Casimir bounds for Fe₈ as a pair of butterflies linked at the wing tips

All 8 sites are Fe³⁺ (s = 5/2). H = Σ J Sᵢ·Sⱼ over 12 bonds (model values, cm⁻¹):
J = 20 on 3–7, 4–8
J = 10 on 1–2, 1–3, 1–4, 2–3, 2–4, 5–6, 5–7, 5–8, 6–7, 6–8
Bound E₀, the lowest of its 1,679,616 energies, by splitting H into solvable pieces.

Bounds are rounded outwards (lower ones down, upper ones up). Gaps, the slack and its shares come from the printed numbers.

If H is a sum of pieces, E₀ is at least the sum of their lowest eigenvalues. S(A) sums the spins on the sites A, so S(A)² = Σ s(s+1) + 2Σ Sᵢ·Sⱼ. Two such spins of sizes a and b, coupled to c (written a ⊗ b → c), have S(A)·S(B) = [c(c+1) − a(a+1) − b(b+1)]/2. Images are under the 16 symmetries generated by (5 6), (3 4)(7 8), (1 2) and (1 5)(2 6)(3 7)(4 8).

Minimizing each bond, E₀ ≥ −10×10×(5/2)×(5/2 + 1) − 2×20×(5/2)×(5/2 + 1) = −1225. That would need S₁·S(2,3,4) = −3×8.75 = −26.25, below its minimum −21.25.

A star is a site with some of its neighbours. A linear program shares the couplings among stars:
  10 S₃·S(1,2,7) ≥ −10×(5/2)×(15/2 + 1) = −212.5; likewise S₄·S(1,2,8), S₇·S(3,5,6) and S₈·S(4,5,6)
  10 S₁·S₂ ≥ −10×(5/2)×(5/2 + 1) = −87.5; likewise S₅·S₆
Pairs in several pieces get their full J: 2×10 = 20 on 3–7 (and pairs equivalent by symmetry). So E₀ ≥ −4×212.5 − 2×87.5 = −1025. No weights do better: ⟨Sᵢ·Sⱼ⟩ = −8.75 on 1–2, 3–7, 4–8, 5–6; −6.25 on 1–3, 1–4, 2–3, 2–4, 5–7, 5–8, 6–7, 6–8 obeys all such inequalities at this energy. But it makes S(1,2,3)² = 26.25 + 2×(−8.75 − 2×6.25) = −16.25, below its minimum 0.75.

Adding triangles:
  2.5 S(1,2,3)² ≥ 2.5×(1/2)×(3/2) = 1.875; likewise S(1,2,4)², S(5,6,7)² and S(5,6,8)²
  5 S₃·S(1,7) ≥ −5×(5/2)×(5 + 1) = −75 [8 images]
Pairs in several pieces get their full J: 2×5 = 10 on 1–2, 1–3; 4×5 = 20 on 3–7 (and pairs equivalent by symmetry). Subtract the squares' s(s+1) terms, 30×8.75 = 262.5. So E₀ ≥ 4×1.875 − 8×75 − 262.5 = −855. Bicliques such as S(1,2)·S(3,4) gain nothing.

S(A)², S(B)² and S(A)·S(B) commute, so mixed pieces are solvable too, bonded or not:
  −(10/3) S(1,2)·S(7,8) + (5/3) S(1,2)² is least at 5 ⊗ 5 → 10: −(10/3)×25 + (5/3)×30 = −100/3 [2 images]
  10 S₃·S(1,2,7) + (5/3) S(1,2,7)² is least at 5/2 ⊗ 15/2 → 5: 10×(−85/4) + (5/3)×(255/4) = −425/4 [4 images]
Pairs in several pieces get their full J: 3×10/3 = 10 on 1–2; 10/3 − 10/3 = 0 on 1–7; 2×10 = 20 on 3–7 (and pairs equivalent by symmetry). Subtract the squares' s(s+1) terms, (80/3)×(35/4) = 700/3. So E₀ ≥ −2×100/3 − 4×425/4 − 700/3 = −725.

Any state's mean energy bounds E₀ from above. A collinear state with 3, 4, 5, 6 down frustrates 1–2, 5–6 and gives −2×125 − 8×62.5 + 2×62.5 = −625. In a coupled state Sᵢ acts as gᵢS(A) (projection theorem), with g = 1 at first. Joining A to B adds the energy K times the product S(A)·S(B), where K = Σ J gᵢgⱼ over the bonds between them:
  Align S(1,2,7) to 15/2: g = 1/3, inner bonds 10×6.25 = 62.5.
  Align S(4,5,6) to 15/2: g = 1/3, inner bonds 10×6.25 = 62.5.
  S(4,5,6) with S₈, 15/2 ⊗ 5/2 → 5: product (30 − 63.75 − 8.75)/2 = −21.25, K = 20×(1/3) + 2×10×(1/3) = 40/3, energy −850/3; g scales by (63.75 − 21.25)/30 = 17/12 and −5/12.
  S₃ with S(4,5,6,8), 5/2 ⊗ 5 → 15/2: product (63.75 − 8.75 − 30)/2 = 12.5, K = 0, energy 0; g scales by (8.75 + 12.5)/63.75 = 1/3 and 2/3.
  S(1,2,7) with S(3,4,5,6,8), 15/2 ⊗ 15/2 → 0: product (0 − 63.75 − 63.75)/2 = −63.75, K = 2×10×(1/3)×(1/3) + 4×10×(17/54)×(1/3) + 20×(1/3)×(1/3) = 700/81, energy −14875/27.
So E₀ ≤ 2×62.5 − 850/3 − 14875/27 = −19150/27, with S = 0.

method | certified E₀ | relative gap to −717.03
12 bonds | ≥ −1225.00 | 71%
+ 32 stars | ≥ −1025.00 | 43%
+ 4 triangles | ≥ −855.00 | 19%
+ 2 bicliques | ≥ −855.00 | 19%
6 pieces as above | ≥ −725.00 | 1.1%
SDP, ⟨O†O⟩ ≥ 0 for O linear in the spins (7 moments, <0.1 s) | ≥ −875.01 | 22%
SDP, O quadratic (67 moments, <0.1 s) | ≥ −720.64 | 0.50%
collinear | ≤ −625.00 | 13%
coupled | ≤ −709.25 | 1.1%
matrix-product state (34 multiplets kept, S = 0, 1 s) | ≤ −717.03 | 0

Uncertified ⟨Sᵢ·Sⱼ⟩, averaged over images, in the matrix-product state (coupled state in brackets): 1.25 (6.25) on 1–2, −5.61 (−6.89) on 1–3, −7.32 (−7.08) on 3–7. The last split's slack, −717.03 + 725 = 7.97, divides among its pieces by how far their means in that state (from unrounded correlations) exceed their minima:
piece | mean | minimum | share with images
−(10/3) S(1,2)·S(7,8) + (5/3) S(1,2)² | −31.24 | −100/3 | 53%
10 S₃·S(1,2,7) + (5/3) S(1,2,7)² | −105.31 | −106.25 | 47%